Bosons at fillings 1/2, 3 and 20 of the n = 1 Landau level, between two metal gates

Spinless bosons on the infinite plane are confined to the n = 1 Landau level, with ν particles per flux quantum. Lengths are in magnetic lengths. Metal planes lie at distance 6 on both sides. The pair potential is v(r) = Σⱼ (−1)ʲ/√(r² + 144j²), summed over all integers j, with transform v̂(k) = 2π tanh(6k)/k. The level's form factor is F = 1 − (1/2)x, with x = k². We bound ε, the least interaction energy per particle less the uniform mean field, in this projected model.

Bounds are rounded outwards: lower ones and their terms down, and upper ones (the trial states' energies) up. Gaps and percentages come from the printed numbers.

The guiding centres Rⱼ have a structure factor s = ⟨|Σⱼ exp(ik·Rⱼ)|²⟩/N ≥ 0, averaged over angles and without the mean density's peak. Write x = k² and [f] = ∫s f exp(−x/2) dx. A particle has on average aₘ = 2ν − 2(−1)ᵐ + [Lₘ] ≥ 0 partners of relative angular momentum m, with Laguerre's Lₘ(x). The statistics make aₘ = 0 for odd m. With U = (1 − (1/2)x)² v̂/(4π), ε = ε₀ + [U]/2, where ε₀ = −½∫U exp(−x/2) dx = −0.4138, rounded down. Since s ≥ 0, any W ≤ U has [W] ≤ [U]. A certificate is a W whose moment the constraints bound from below. Interval arithmetic proves each inequality for all x > 0.

ν = 1/2.
W = −0.051L₁ + 0.073L₂ + 0.006L₃ = 0.028 − 0.113x + 0.091x²/2 − 0.006x³/6 ≤ U

x | 0.5 | 1 | 2 | 3 | 4 | 7 | 10 | 13.5
U | 0.3976 | 0.1250 | 0 | 0.0722 | 0.2500 | 1.181 | 2.530 | 4.499
W | −0.0173 | −0.0405 | −0.0240 | 0.0715 | 0.2400 | 1.124 | 2.448 | 4.335

So [W] = 0.236 − 0.056ν + 0.073a₂, and ε ≥ −0.4138 + 0.1040 = −0.3098.

ν = 3.
W = −0.0347L₁ + 0.0412L₂ − 0.0072L₃ + 0.0013L₅ = 0.0006 − 0.0326x + 0.0326x²/2 − 0.0058x³/6 + 0.0065x⁴/24 − 0.0013x⁵/120 ≤ U

x | 0.5 | 1 | 2.2 | 4 | 7 | 10 | 15.7
U | 0.3976 | 0.1250 | 0.0034 | 0.2500 | 1.181 | 2.530 | 5.921
W | −0.0117 | −0.0164 | 0.0033 | 0.1274 | 0.7077 | 1.963 | 5.887

So [W] = 0.1636 − 0.0012ν + 0.0412a₂, and ε ≥ −0.4138 + 0.0800 = −0.3338.

ν = 20.
W = −0.0022L₁ + 0.0101L₂ − 0.0181L₃ + 0.0018L₅ = −0.0084 + 0.0273x − 0.0262x²/2 + 0.0001x³/6 + 0.009x⁴/24 − 0.0018x⁵/120 ≤ U

x | 0.5 | 1 | 1.9 | 4 | 7 | 10 | 17.1
U | 0.3976 | 0.1250 | 0.0009 | 0.2500 | 1.181 | 2.530 | 6.892
W | 0.0020 | 0.0062 | 0.0008 | −0.0271 | 0.1948 | 1.221 | 6.843

So [W] = 0.0572 + 0.0168ν + 0.0101a₂, and ε ≥ −0.4138 + 0.1966 = −0.2172.

From above, a condensate with one vortex in each cell of area 2π has ε = νΣU(G²) exp(−G²/2), over nonzero reciprocal vectors. The triangular lattice's first shells, of six each, have G² = 4π/√3 times 1, 3 and 4, where U = 1.282, 10.47 and 16.94. The table sums all shells, unrounded, and its rectangular lattice is the best of 93 shapes tried. Laughlin's 1/p state has aₘ = 0 for m < p, so its energy is at most the largest that the constraints then allow.

State | ν = 1/2 | ν = 3 | ν = 20
triangular vortex lattice | 0.103 | 0.617 | 4.113
square vortex lattice | 0.094 | 0.564 | 3.756
rectangular vortex lattice, sides 1 : √7 | 0.027 | 0.159 | 1.055
Laughlin fluid | 0.468 (1/2) | – | –
domains of Laughlin's 1/2 and a vortex lattice | – | 0.801 (lattice at ν = 13/4) | –

Optimized lower bounds follow, first from the pair constraints up to a given m, and last with one group of them left out.

Constraints | ν = 1/2 | ν = 3 | ν = 20 | Time
s ≥ 0 alone | −0.414 | −0.414 | −0.414 | –
m ≤ 1 | −0.414 | −0.414 | −0.414 | 0.03 s
m ≤ 3 | −0.308 | −0.350 | −0.400 | 0.05 s
m ≤ 5 | −0.308 | −0.334 | −0.216 | 0.04 s
m ≤ 7 | −0.308 | −0.334 | −0.216 | 0.05 s
m ≤ 11 | −0.308 | −0.328 | −0.194 | 0.08 s
m ≤ 15 | −0.308 | −0.328 | −0.191 | 0.1 s
m ≤ 19 | −0.308 | −0.328 | −0.191 | 0.2 s
m ≤ 19 without the statistics' zeros | −0.334 | −0.414 | −0.414 | –
m ≤ 19 without aₘ ≥ 0 | −0.400 | −0.375 | −0.210 | –

With gaps relative to |ε₀|:
At ν = 1/2, −0.308 ≤ ε ≤ 0.027 (81%).
At ν = 3, −0.328 ≤ ε ≤ 0.159 (118%).
At ν = 20, −0.191 ≤ ε ≤ 1.055 (301%).

The first amplitudes at the relaxations' optima are uncertified, and 0 means under 0.0005.

m | 0 | 2 | 4 | 6
pseudopotential Vₘ | 0.498 | 0.342 | 0.159 | 0.108
ν = 1/2: aₘ with pair constraints | 0.36 | 0 | 6.99 | 0
in the best trial state | 1.63 | 1.01 | 2.76 | 3.61
ν = 3: aₘ with pair constraints | 10.45 | 0 | 20.56 | 19.57
in the best trial state | 9.77 | 6.05 | 16.55 | 21.64
ν = 20: aₘ with pair constraints | 82.81 | 0 | 99.07 | 143.34
in the best trial state | 65.13 | 40.33 | 110.31 | 144.23